Pairing of 9 active electrons in levels of a ring: quasi-spin bounds

Above three frozen levels, the model keeps four levels (m=±3, m=±4, m=±5, m=±6) at ε = 0, 7, 16, 27 (in model units), with room for 2, 2, 2, 2 time-reversed pairs. Of the 9 electrons, one in m=±3 stays unpaired (seniority 1), and its fixed energy 0 is left out. With p_j pairs in level j, and S₊ = Σ S_j₊ creating a pair in any state,
H = 14 p₂ + 32 p₃ + 54 p₄ − G S₊S₋, G = 4.
Bound the lowest energy E in this sector.

Bounds are rounded outwards (lower ones down, upper ones up), and the terms that go into them to the safe side. Gaps come from the printed numbers, unless stated otherwise.

Blocking leaves Ω = 1, 2, 2, 2 places for 4 pairs. The levels are quasi-spins 1/2, 1, 1, 1, with S_j₊S_j₋ = p_j(Ω_j − p_j + 1). The Fermi sea p = (1, 2, 1, 0) gives E ≤ 60 − 4·(1·1 + 2·1 + 1·2) = 40. The total quasi-spin is ≤ 7/2, so its Casimir gives S₊S₋ ≤ 4·4 = 16 and E ≥ 60 − 4·16 = −4. The state φ that attains 16 fills each level to 4/7, and has energy (4/7)·200 − 64 ≤ 50.29.

Schur complement. The state φ draws 4 of 7 places without replacement, so its energy variance is (4·3/6)·[8272/7 − (200/7)²] ≤ 730.776. Orthogonal to φ the quasi-spin is ≤ 5/2, so S₊S₋ ≤ 3·3 and H ≥ 60 − 4·9 = 24. With φ's energy rounded down, the lower root of (50.285 − E)(24 − E) = 730.776 gives E ≥ 7.08.

Pair vibrations (RPA). Close the lowest two levels, with three pairs and energy 28. Let b = S_j₋/√Ω_j above and S_j₊/√Ω_j below. Then b†b is at most the number of excitations and [b, b†] ≤ 1, so Bogoliubov's sum of squares for true bosons, if stable, still bounds H from below. Give the bosons the coupling 1.6, and bound the other 2.4 of G by the Casimir. The modes solve
1/z + 2/(z − 14) + 2/(32 − z) + 2/(54 − z) = 1/1.6.
At z = 26.326 the left side is at most 0.0379853 + 0.1622587 + 0.3524851 + 0.0722701 < 1/1.6, so this chemical potential is stable, and the roots below that are ≤ 1.469 and 19.651. Their shifts from the closed levels give the zero-point energy, and the extra pair counts at the chemical potential, so E ≥ 28 + 26.326 − (1.469 − 0) − (19.651 − 14) − 2.4·16 ≥ 8.80.

Two-level pieces. Write H as a sum of three pieces, each with one step of the spectrum and a share of G, so that E is at least the sum of their minima. With q pairs above level k, a piece is tridiagonal in q, for two quasi-spins that Perron–Frobenius makes maximal.
k | piece | quasi-spins | q | lowest ≥
1 | 14 q − 0.04 S₊S₋ | 1/2, 3 | 3 to 4 | 41.478
2 | 18 q − 1.92 S₊S₋ | 3/2, 2 | 1 to 4 | −0.049
3 | 22 q − 2.04 S₊S₋ | 5/2, 1 | 0 to 2 | −20.043
Piece 1 has diagonal (41.48, 55.52) and off-diagonal −0.04·(√12). Shifted by −41.478, its pivots are 0.00200, 4.4 > 0.
Piece 2 has diagonal (4.56, 16.8, 36.72, 64.32) and off-diagonal −1.92·(√18, √24, √12). Shifted by 0.049, its pivots are 4.61, 2.45, 0.689, 0.13 > 0.
Piece 3 has diagonal (−16.32, −0.44, 23.6) and off-diagonal −2.04·(4, √18). Shifted by 20.043, its pivots are 3.72, 1.72, 0.042 > 0.
Summing all three, E ≥ 21.38.

Barta. No off-diagonal element of H is positive, so E is at least the least local energy Hψ/ψ of any ψ > 0. With the amplitude Π x_j^p_j on each placement of the 4 pairs, Hψ/ψ = Σ 2ε_j p_j − G[4 + (Σ p_j/x_j)(Σ (Ω_j − p_j) x_j)]. For x = 1, 0.85, 0.52, 0.24, the five lowest of the 13 fillings p and the highest are
(1, 2, 1, 0): 60 − 4·(4 + 5.277·1) ≥ 22.89
(1, 0, 1, 2): 140 − 4·(4 + 11.2565·2.22) ≥ 24.04
(0, 0, 2, 2): 172 − 4·(4 + 12.1795·2.7) ≥ 24.46
(1, 1, 0, 2): 122 − 4·(4 + 10.51·1.89) ≥ 26.54
(1, 2, 0, 1): 82 − 4·(4 + 7.52·1.28) ≥ 27.49
(0, 2, 2, 0): 92 − 4·(4 + 6.1991·1.48) ≥ 39.30
So E ≥ 22.89.

The projected BCS state (S₁₊ + 0.71 S₂₊ + 0.36 S₃₊ + 0.16 S₄₊)⁴|blocked⟩/4! has a squared norm of about 0.120, the t⁴ coefficient of (1 + t) (1 + 0.5041 t)² (1 + 0.1296 t)² (1 + 0.0256 t)². It has ⟨p⟩ ≈ 0.926, 1.72, 1.08, 0.283 and, from unrounded values, Σ 2ε_j⟨p_j⟩ ≤ 73.7114 and ⟨S₊S₋⟩ ≥ 11.6354, so E ≤ 73.7114 − 4·11.6354 ≤ 27.170. Barta's least and greatest local energies Hψ/ψ for a converged ψ > 0 (13 components, 10 ms) give 27.052 ≤ E ≤ 27.053, with ⟨p⟩ ≈ 0.927, 1.72, 1.07, 0.275. That upper bound is a gain of 12.947 on the sea, of which this projected state misses 0.90%.

The column G = 4 gives the gap from each lower bound above to 27.053, as a share of that gain. The other two use their own gains, and retuned, unrounded bounds.
method | G = 1 | G = 4 | G = 16 | time
Casimir | 1524% | 240% | 37% | <1 ms
Schur | 2302% | 154% | 3.3% | <1 ms
bosons | 84% | 141% | 27% | 90 ms
two-level pieces | 330% | 44% | 2.6% | 40 ms
Barta | 147% | 32% | 1.7% | 30 ms